A Delsarte–Yudin test of the axes through an eigenspace embedding of the Johnson graph J(10, 3) as a ground state of exp(−4r²) on ℝP³⁴

N = 120 undirected axes in ℝ³⁵ act as classical particles. Two at an angle θ have the distance r = sin θ. The energy E sums exp(−4r²) over all 7140 pairs, and E₀ is its minimum. The candidate is the axes through the vertices of the Johnson graph J(10, 3), which is distance-regular with intersection array {21, 12, 5; 1, 4, 9}, projected on the eigenspace 3 of its adjacency matrix and normalized.

Bounds are rounded outwards (lower ones down, upper ones up).

A vertex has 21, 63, 35 others at graph distances 1, 2, 3. The eigenvalue equation for the inner products t_i at distance i reads 21t₁ = 3, 1 + 8t₁ + 12t₂ = 3t₁, 4t₁ + 12t₂ + 5t₃ = 3t₂, so they are 1/7, −1/7, 1/7. Their squares sum to 24/7 over all vertices, which confirms the dimension 120/(24/7) = 35. For axes these inner products are squared.

With t = cos²θ, a pair has f(t) = exp(4t − 4). The zonal polynomials of ℝP³⁴ are P₁ = (35t − 1)/34, P₂ = (481t² − 74t + 1)/408, P₃ = (22919t³ − 7995t² + 585t − 5)/15504, … Decimals are calculated from unrounded values, and then rounded.
t | partners n | f | P₁ | P₂ | P₃
1/49 | 119 | 0.0198735148 | −1/119 | −31/40817 | 9323/38000627
So E/N = ½ Σ n f = 1.18247413. The candidate's structure factors S_k = 1 + Σ n P_k are S₁ = 0, S₂ = 312/343, S₃ = 328656/319333, so it's a 1-design. Any configuration's S_k are sums of squares, and for h = Σ c_k P_k,
2E/N = 120c₀ − h(1) + Σ n (f − h) + Σ_(k≥1) c_k S_k.
A bound needs h ≤ f and c₁, c₂, … ≥ 0.

Equality needs h to touch f at the candidate's value of t, tangentially. That takes degree 1, which the design's strength covers. At t = 1/49, f = 0.0198735148 and f′ = 0.0794940593, so the tangent is h = 0.0205224459 + 0.0772228005 P₁. The slack f − h = (t − 1/49)² f⁽²⁾(ξ)/2 is nonnegative, like every derivative of f.

Hence E₀/N ≥ (120c₀ − h(1))/2 ≈ (120 × 0.0205224459 − 0.0977452464)/2. Both slack sums vanish exactly on the candidate, so it is a ground state, and 1.1824741 ≤ E₀/N ≤ 1.1824742. Newton's products have no negative coefficient on P₁, P₂, …, so the proof works for every f with nonnegative derivatives: the candidate is universally optimal in Cohn and Kumar's sense.